Four bosons on a ring with a barrier

Four bosons (ħ = m = 1) move in the continuum on a ring of circumference 16, with −8 ≤ x ≤ 8, in the potential v(x) = 0.5χ[−0.5, 0.5], where χ is 1 on its interval and 0 elsewhere. They have the Rydberg-dressed repulsion w(r) = 2/[1 + r⁶] along the chord r = (16/π)|sin(πΔx/16)|. E is the lowest level without flux. What does a flux Φ of half a quantum do?

Bounds, including those on one-particle levels, are rounded outwards (lower ones down, upper ones up). Gaps come from the printed numbers.

The lowest one-particle levels are:
Φ | orbital | free wavenumber | energy to first order in v | certified at least
0 | 1 | 0 | 0 + 0.031 | 0.013
0 | 2, 3 | ±(1/8)π | 0.077 + 0.031 ± 0.030 | 0.077, 0.125
0 | 4, 5 | ±(1/4)π | 0.308 + 0.031 ± 0.028 | 0.311, 0.367
½ | 1, 2 | ±(1/16)π | 0.019 + 0.031 ± 0.031 | 0.019, 0.054
Dropping w gives E ≥ 4 × 0.013 = 0.052.

A preliminary trial state gives E ≤ 0.72. Bazley's inequality w ≥ P[P(w + c)⁻¹P]⁻¹P − c holds for any projection P and shift c > 0. If P keeps the orbital products with energy under the cutoff 0.72 + 6c, all others stay at or above 0.72, and a finite matrix gives the bound. Projected singly, the pairs in the orbitals (1,1,1,1), even or odd under exchange, would trade means for harmonic means:
pair | number | ⟨w⟩ | 1/⟨1/(w + 0.1)⟩ − 0.1
(1,1) even | 6 | 0.331 | 0.036
First order is about 0.052 + 6 × 0.331 ≈ 2.038. The cutoff 1.32 keeps 110 states and gives 0.417. The best trial state's main configurations in the first eight orbitals have these uncertified weights.
orbitals | energy | in that matrix's lowest state | in the best trial state
(1,1,1,1) | 4 × 0.013 = 0.052 | 0.4859 | 0.2571
(1,1,1,3) | 3 × 0.013 + 0.125 = 0.164 | 0.2243 | 0.1832
(1,1,2,2) | 2 × 0.013 + 2 × 0.077 = 0.180 | 0.1000 | 0.1038
(1,2,3,4) | 0.013 + 0.077 + 0.125 + 0.311 = 0.526 | 0.0386 | 0.0672
(1,3,3,3) | 0.013 + 3 × 0.125 = 0.388 | 0.0306 | 0.0548
(1,1,4,4) | 2 × 0.013 + 2 × 0.311 = 0.648 | 0.0234 | 0.0411
(1,2,2,5) | 0.013 + 2 × 0.077 + 0.367 = 0.534 | 0.0182 | 0.0276
all others | – | 0.0790 | 0.2652

Rayleigh–Ritz gives upper bounds, and gaps are relative to w's effect, 0.521.
c | cutoff | states | lower | upper | gap | time
0.1 | 1.32 | 110 | 0.41 | 0.68 | 52% | 30 ms
0.3 | 2.52 | 358 | 0.544 | 0.577 | 6.3% | 80 ms
0.7 | 4.92 | 1216 | 0.5670 | 0.5728 | 1.1% | 0.71 s
At the fixed cutoff 2.52, c = 0.015 gives 0.435, c = 0.15 gives 0.527, c = 0.3 gives 0.544 and c = 0.33 gives only the omitted states' 2.52 − 6 × 0.33 = 0.54. Altogether 0.5670 ≤ E ≤ 0.5728.

The same method encloses the other state.
state | bound without w | main orbitals and weight | lower | upper | minus E
lowest level at Φ = ½ | 0.076 | (1,1,2,2), 21% | 0.6146 | 0.6202 | [0.0418, 0.0532]
The flux raises the ground state by between 0.0418 and 0.0532.

Other repulsions give:
w | ground state at Φ = 0 | at Φ = ½ | shift
0.2/[1 + r⁶] | [0.1929, 0.1952] | [0.2394, 0.2420] | [0.0442, 0.0491]
0.5/[1 + r⁶] | [0.3159, 0.3222] | [0.3686, 0.3753] | [0.0464, 0.0594]
1/[1 + r⁶] | [0.4379, 0.4479] | [0.4901, 0.4997] | [0.0422, 0.0618]
3/[1 + r⁶] | [0.617, 0.642] | [0.663, 0.687] | [0.021, 0.070]